Freezing one spin at a time: a lower bound for an acyclic C₁₃H₁₅ cation in the Hubbard model

The neutral parent is C₁₃H₁₅, with the SMILES [CH2]C=CC(=CC=C)C=C([CH2])C([CH2])=C. Its 13 carbons, numbered in that order, have one π orbital each, and the 12 bonds are 1–2–…–7, 8–9–10, 11–12, 4–8, 9–11 and 11–13. The Hamiltonian is H = −t Σ hᵢⱼ + U Σ nᵢ↑nᵢ↓, where hᵢⱼ = Σσ (c†ᵢσ cⱼσ + h.c.) hops along a bond. Here t = 1 and U = 1, so energies are in units of t.

We bound E₀, the lowest energy of this finite lattice model with 12 π electrons, from below using only 13×13 matrices.

Bounds are rounded outwards (lower ones down, upper ones up), unless marked “about”. Gaps and percentages come from the printed numbers.

The Hückel levels are ±2.175, ±1.848, ±1.414, ±1.126, ±0.765 and 0 (three times), so 12 free electrons leave an open shell, with two in the three orbitals at 0. Minimizing the one-body part and the interaction separately gives about −14.66. From above, the best determinant found, which breaks spin symmetry with |n↑ − n↓| up to 0.58, gives −12.079 and a matrix-product state of bond dimension 200 gives E₀ ≤ −12.292, a correlation energy of 0.213.

Every multiplet has a state with six electrons of each spin. Write H = H↑ + H↓, where H↑ has the up spins' one-body terms and half of the interaction. The down electrons don't move in H↑ (a Falicov–Kimball model), so its minimum is found by freezing them on six atoms, raising those by 0.5, and filling the lowest six levels. H↓ has the same minimum. There are 1,716 patterns, in 692 symmetry classes, and all were bounded in interval arithmetic in 0.06 s. These are the lowest eight and the highest two. A bond is cut if just one of its ends holds a frozen electron.

frozen on | equivalent patterns | bonds cut | moving electrons there | energy ≥
{1, 3, 5, 7, 8, 10} | 1 | 9 | 1.61 | −6.4275
{1, 3, 7, 8, 10, 11} | 2 | 10 | 1.71 | −6.3621
{1, 3, 5, 7, 10, 11} | 1 | 10 | 1.71 | −6.3614
{1, 3, 6, 9, 12, 13} | 2 | 10 | 1.72 | −6.3603
{1, 3, 5, 8, 10, 11} | 2 | 11 | 1.73 | −6.3586
{1, 3, 5, 7, 12, 13} | 1 | 8 | 1.72 | −6.3577
{1, 3, 5, 7, 8, 11} | 1 | 11 | 1.74 | −6.3564
{1, 3, 4, 6, 12, 13} | 2 | 8 | 1.74 | −6.3521
{2, 4, 6, 8, 9, 11} | 1 | 9 | not unique | −6.0287
{2, 3, 4, 6, 9, 11} | 2 | 9 | not unique | −6.0260

With {1, 3, 5, 7, 8, 10} frozen, the filled levels are −2.025, −1.700, −1.186, −0.950, −0.566 and 0, and the next is 0.500. Before rounding, the filled levels add up to the table's first energy, so E₀ ≥ 2×(−6.4275) = −12.8550. That closes 76% of the distance from −14.66 to the upper bound and leaves 264% of the correlation energy.

Nothing yet makes the frozen and the moving electrons share one density, as the two spins do at Sᶻ = 0 in any multiplet. Adding Σ wᵢ(nᵢ↑ − nᵢ↓) to H↑ and subtracting it from H↓ leaves H unchanged, and keeps the halves mirror images. A moving electron now pays wᵢ and a frozen one −wᵢ. The table gives mean densities per spin and atom for the pattern above, each rounded on its own, and tuned values of w, with w₁ = 0.

equivalent atoms | frozen | moving | trial state | w
1, 7 | 1 | 0.26 | 0.42 | 0
2, 6 | 0 | 0.60 | 0.48 | 0.07
3, 5 | 1 | 0.28 | 0.41 | 0.01
4 | 0 | 0.59 | 0.48 | 0.08
8 | 1 | 0.28 | 0.45 | 0.01
9 | 0 | 0.58 | 0.49 | 0.07
10 | 1 | 0.25 | 0.45 | 0
11 | 0 | 0.50 | 0.50 | 0.07
12, 13 | 0 | 0.76 | 0.50 | −0.02

lowest patterns now | bonds cut | filled levels' sum ≥ | Σw over the pattern | energy ≥
{2, 4, 6, 10, 12, 13} | 10 | −6.1132 | 0.18 | −6.2932
{2, 4, 6, 8, 10, 12} | 9 | −6.0824 | 0.21 | −6.2924
{2, 3, 5, 8, 10, 11} | 10 | −6.1220 | 0.17 | −6.2920
{1, 4, 6, 9, 12, 13} | 11 | −6.1116 | 0.18 | −6.2916
{1, 3, 5, 8, 10, 11} | 11 | −6.1901 | 0.1 | −6.2901
{2, 4, 6, 8, 12, 13} | 9 | −6.0992 | 0.19 | −6.2892

So E₀ ≥ 2×(−6.2932) = −12.5864, and the gap shrinks by 48%, to 138% of the correlation energy. For other U and electron numbers N the same steps give:

U | N | a lowest pattern at w = 0 | bonds cut | E₀ ≥ | with tuned w | E₀ ≤ (determinant)
−4 | 12 | {2, 4, 6, 9, 12, 13} | 12 | −31.985 | −31.714 | −29.569
0.5 | 12 | {1, 3, 5, 7, 8, 10} | 9 | −13.708 | −13.571 | −13.355
2 | 12 | {1, 3, 5, 7, 8, 10} | 9 | −11.419 | −10.992 | −9.694
4 | 12 | {1, 3, 5, 7, 8, 10} | 9 | −9.388 | −8.761 | −6.421
8 | 12 | {1, 3, 5, 7, 8, 10} | 9 | −7.213 | −6.585 | −3.985
16 | 12 | {1, 3, 5, 7, 8, 10} | 9 | −5.537 | −5.098 | −2.850
1 | 10 | {1, 7, 10, 12, 13} | 5 | −13.362 | −12.888 | −12.639
1 | 14 | {2, 4, 6, 9, 11, 12, 13} | 9 | −11.855 | −11.587 | −11.079